Moment hierarchy for the spin-1/2 XY model on a partly diamond-decorated trellis lattice, J = (0.2, 0.2, 1, 1)

Spins 1/2 with Pauli matrices X, Y, Z sit on the infinite trellis lattice with each bond of one kind replaced by a bonded pair of sites, each joined to both its ends. Its 2D cell has six sites (A1, A2, B1 to B4), and B1(−1,0) is B1 shifted by (−1,0) cells. Each cell's 13 bonds form four symmetry classes:
class 1, J₁ = 0.2: A1–B1, A1–B1(−1,0), A1–B2, A1–B2(−1,0), A2–B3, A2–B3(−1,0), A2–B4, A2–B4(−1,0) (making one-dimensional strands)
class 2, J₂ = 0.2: B1–B2, B3–B4 (making dimers)
class 3, J₃ = 1: A1–A2, A1–A2(1,0) (original bonds, making chains)
class 4, J₄ = 1: A1–A2(0,1) (original bonds, making dimers)
H = Σ J (XᵢXⱼ + YᵢYⱼ) counts each bond once. Bound the ground-state energy per site, e.

Bounds and proved ranges are rounded outwards (lower ends down, upper ends up). Gaps and percentages come from the printed numbers.

Let t₁, t₂, t₃, t₄ be the means of ⟨XX + YY⟩ over each class. Then e = (4/15)t₁ + (1/15)t₂ + (1/3)t₃ + (1/6)t₄. Averaged over spin rotations about z, a bond has ⟨XX⟩ = ⟨YY⟩ = t/2. Squares give a first bound. Products are symmetrized, so that anticommuting strings cancel, and a string outside H is bounded by ±1.
Call A1 site 0 and B1, B2, B1(−1,0), B2(−1,0), A2, A2(1,0), A2(0,1) sites 1 to 7, with T₁ = X₀X₁+X₀X₂+X₀X₃+X₀X₄+Y₀Y₁+Y₀Y₂+Y₀Y₃+Y₀Y₄, T₂ = X₀X₅+X₀X₆+Y₀Y₅+Y₀Y₆ and T₃ = X₀X₇+Y₀Y₇. For V = 5.9 + 0.2 T₁ + T₂ + T₃,
  0 ≤ V² = 34.81 + 2.36 T₁ + 11.8 T₂ + 11.8 T₃ + 0.04 T₁² + 0.4 T₁T₂ + 0.4 T₁T₃ + T₂² + 2T₂T₃ + T₃².
On average T₁ = 4t₁, T₂ = 2t₃, T₃ = t₄, T₁² ≤ 32 + 4t₂, T₁T₂ ≤ 16, T₁T₃ ≤ 8, T₂² ≤ 12, T₂T₃ ≤ 4 and T₃² ≤ 4, so 9.44 t₁ + 0.16 t₂ + 23.6 t₃ + 11.8 t₄ ≥ −69.69.
Call B1 site 0 and A1, A1(1,0), B2 sites 1 to 3, with T₁ = X₀X₁+X₀X₂+Y₀Y₁+Y₀Y₂ and T₂ = X₀X₃+Y₀Y₃. For V = 2.7 + 0.8 T₁ + T₂,
  0 ≤ V² = 7.29 + 4.32 T₁ + 5.4 T₂ + 0.64 T₁² + 1.6 T₁T₂ + T₂².
On average T₁ = 2t₁, T₂ = t₂, T₁² ≤ 12, T₁T₂ = 2t₁ and T₂² ≤ 4, so 11.84 t₁ + 5.4 t₂ ≥ −18.97.
Multiplying by 0.01412 and 0.01126 and adding gives e ≥ −1.19763 + R, with the remainder R = 0.00006 t₁ + 0.00361 t₂ + 0.00011 t₃ + 0.00006 t₄ (rounded away from zero). Since t₁ ≥ −2, t₂ ≥ −2, t₃ ≥ −2 and t₄ ≥ −2, R ≥ −0.00768. So e ≥ −1.2054.

Any state bounds e from above. These repeat a unit along the given cell vectors, perhaps with commuting or disjoint gates on top, so that interval arithmetic can evaluate them on the infinite lattice.
optimized unit | repeated by | e ≤
six unentangled spins | (1,0) (0,1) | −0.7 + 10⁻⁶
six spins with 13 commuting gates exp(−iθSᶻSᶻ), one a bond, in local axes | (1,0) (0,1) | −0.7562
one 16-site and one 2-site cluster | (2,−1) (1,1) | −0.7423
one 16-site and one 2-site cluster joined by two 4-site gates | (2,−1) (1,1) | −0.7573

The matrix ⟨P†Q⟩ over any list of operators is positive semidefinite in every state. A ground state averaged over symmetries keeps its energy, so entries can be equated under translations and 8 point operations, and many vanish or coincide by spin symmetries and time reversal. Optimizing over the remaining entries, or moments, is a semidefinite program, whose dual certificate is verified in interval arithmetic. Lists are centred on A1 and B1, with 1 included, and reach is the sum of an operator's sites' distances from the centre, in bonds. For example, with A1, B1, A2, A2(0,1) as sites 0 to 3, the matrix's real part includes
P \ Q | X₀ | X₁ | X₂ | iZ₀Y₂ | iZ₀Y₃
X₀ | 1 | (1/2)t₁ | (1/2)t₃ | (1/2)t₃ | (1/2)t₄
X₁ | (1/2)t₁ | 1 | ⟨X₁X₂⟩ | 0 | 0
X₂ | (1/2)t₃ | ⟨X₁X₂⟩ | 1 | −⟨Z₀Z₂⟩ | 0
iZ₀Y₂ | (1/2)t₃ | 0 | −⟨Z₀Z₂⟩ | 1 | ⟨Y₂Y₃⟩
iZ₀Y₃ | (1/2)t₄ | 0 | 0 | ⟨Y₂Y₃⟩ | 1

rung | operators added (how many at each centre) | moments | e ≥ | relative gap to −0.7573 | uncertified t₁, t₂, t₃, t₄ | seconds
1 | X, Y, Z to reach 1 (24+12); H's own bond strings to reach 1 (14+6) | 22 | −0.9738 | 29% | −1.00, −0.0002, −1.41, −1.41 | <0.1
2 | X, Y, Z to reach 2 (72+39); H's own bond strings to reach 2 (18+10) | 102 | −0.9676 | 28% | −1.20, 0.91, −1.41, −1.41 | <0.1
3 | other Pauli strings on bonds to reach 2 (63+35) | 140 | −0.8061 | 6.4% | −0.91, 0.45, −1.19, −1.18 | <0.1
4 | products of spins two steps apart to reach 3 (315+171) | 1280 | −0.7850 | 3.7% | −0.90, 0.49, −1.16, −1.15 | 1
5 | three-spin products to reach 2 (567+81) | 1280 | −0.7783 | 2.8% | −0.96, 0.71, −1.14, −1.14 | 3
6 | X, Y, Z to reach 3 (147+105); other Pauli strings on bonds to reach 4 (252+119) | 4286 | −0.7728 | 2.0% | −0.96, 0.72, −1.13, −1.13 | 28
Three-spin products live on connected triples.

Starting from rung 5's −0.7783, each group of operators is either dropped or extended by one shell, and the extensions' gains were used to choose rung 6:
operators | e ≥ if dropped | next reach (how many) | moments | e ≥ if extended
X, Y, Z | −0.7783 | 3 (147+105) | 3099 | −0.7748
H's own bond strings | −0.7783 | 3 (62+30) | 1811 | −0.7780
other Pauli strings on bonds | −0.7791 | 3 (217+105) | 2703 | −0.7757
products of spins two steps apart | −0.7940 | not run | – | –
three-spin products | −0.7850 | not run | – | –
Dropping products of spins two steps apart costs most, 0.0157 or 75% of that rung's gap. Of the extensions that were run, that of X, Y, Z gains most, 0.0035 or 17% of that rung's gap. Adding other Pauli strings on bonds gained 0.1615 at first, but only 0.0008 of that is lost by dropping them now.

Rung 6 raises the −1.2054 worked out above to −0.7728, with a separate certificate that isn't printed. So −0.7728 ≤ e ≤ −0.7573, which is 0.0573 to 0.0728 below the unentangled state's −0.7. Minimizing and maximizing a mean under rung 5 and e ≤ −0.7573 bounds it too.
symmetry-averaged mean | rung 6, uncertified | best trial state | proved range
t₁ | −0.961 | −0.953 | −1.094 to −0.368
t₂ | 0.722 | 0.763 | −0.968 to 1.195
t₃ | −1.130 | −1.110 | not run
t₄ | −1.127 | −1.105 | −1.389 to −0.869
XX on A1–B3 (2 steps) | 0.468 | not run | 0.174 to 0.552
XX on A1–A1(1,0) (2 steps) | 0.475 | not run | 0.330 to 0.568
XX on A1–A2(1,1) (3 steps) | −0.468 | not run | −0.635 to −0.196
XX on A1–B1(1,0) (3 steps) | −0.463 | not run | not run
XX on A1–B3(1,1) (4 steps) | 0.467 | not run | not run

At other values of J₄, rung 5 and a state with commuting gates, its repeating unit and angles chosen afresh for each row, give these bounds, beside the rung's uncertified means:
J₄ | e ≥ | e ≤ | relative gap | t₁ | t₂ | t₃ | t₄ | XX on A1–B3
0.25 | −0.6489 | −0.6294 | 3.1% | −0.97 | 0.72 | −1.21 | −0.91 | 0.47
0.5 | −0.6889 | −0.6693 | 2.9% | −0.97 | 0.73 | −1.19 | −1.00 | 0.47
0.75 | −0.7321 | −0.7116 | 2.9% | −0.97 | 0.73 | −1.17 | −1.07 | 0.47
1.25 | −0.8271 | −0.8032 | 3.0% | −0.94 | 0.69 | −1.12 | −1.20 | 0.46
1.5 | −0.8784 | −0.8522 | 3.1% | −0.91 | 0.64 | −1.09 | −1.26 | 0.45
2 | −0.9888 | −0.9566 | 3.4% | −0.78 | 0.32 | −1.01 | −1.39 | 0.38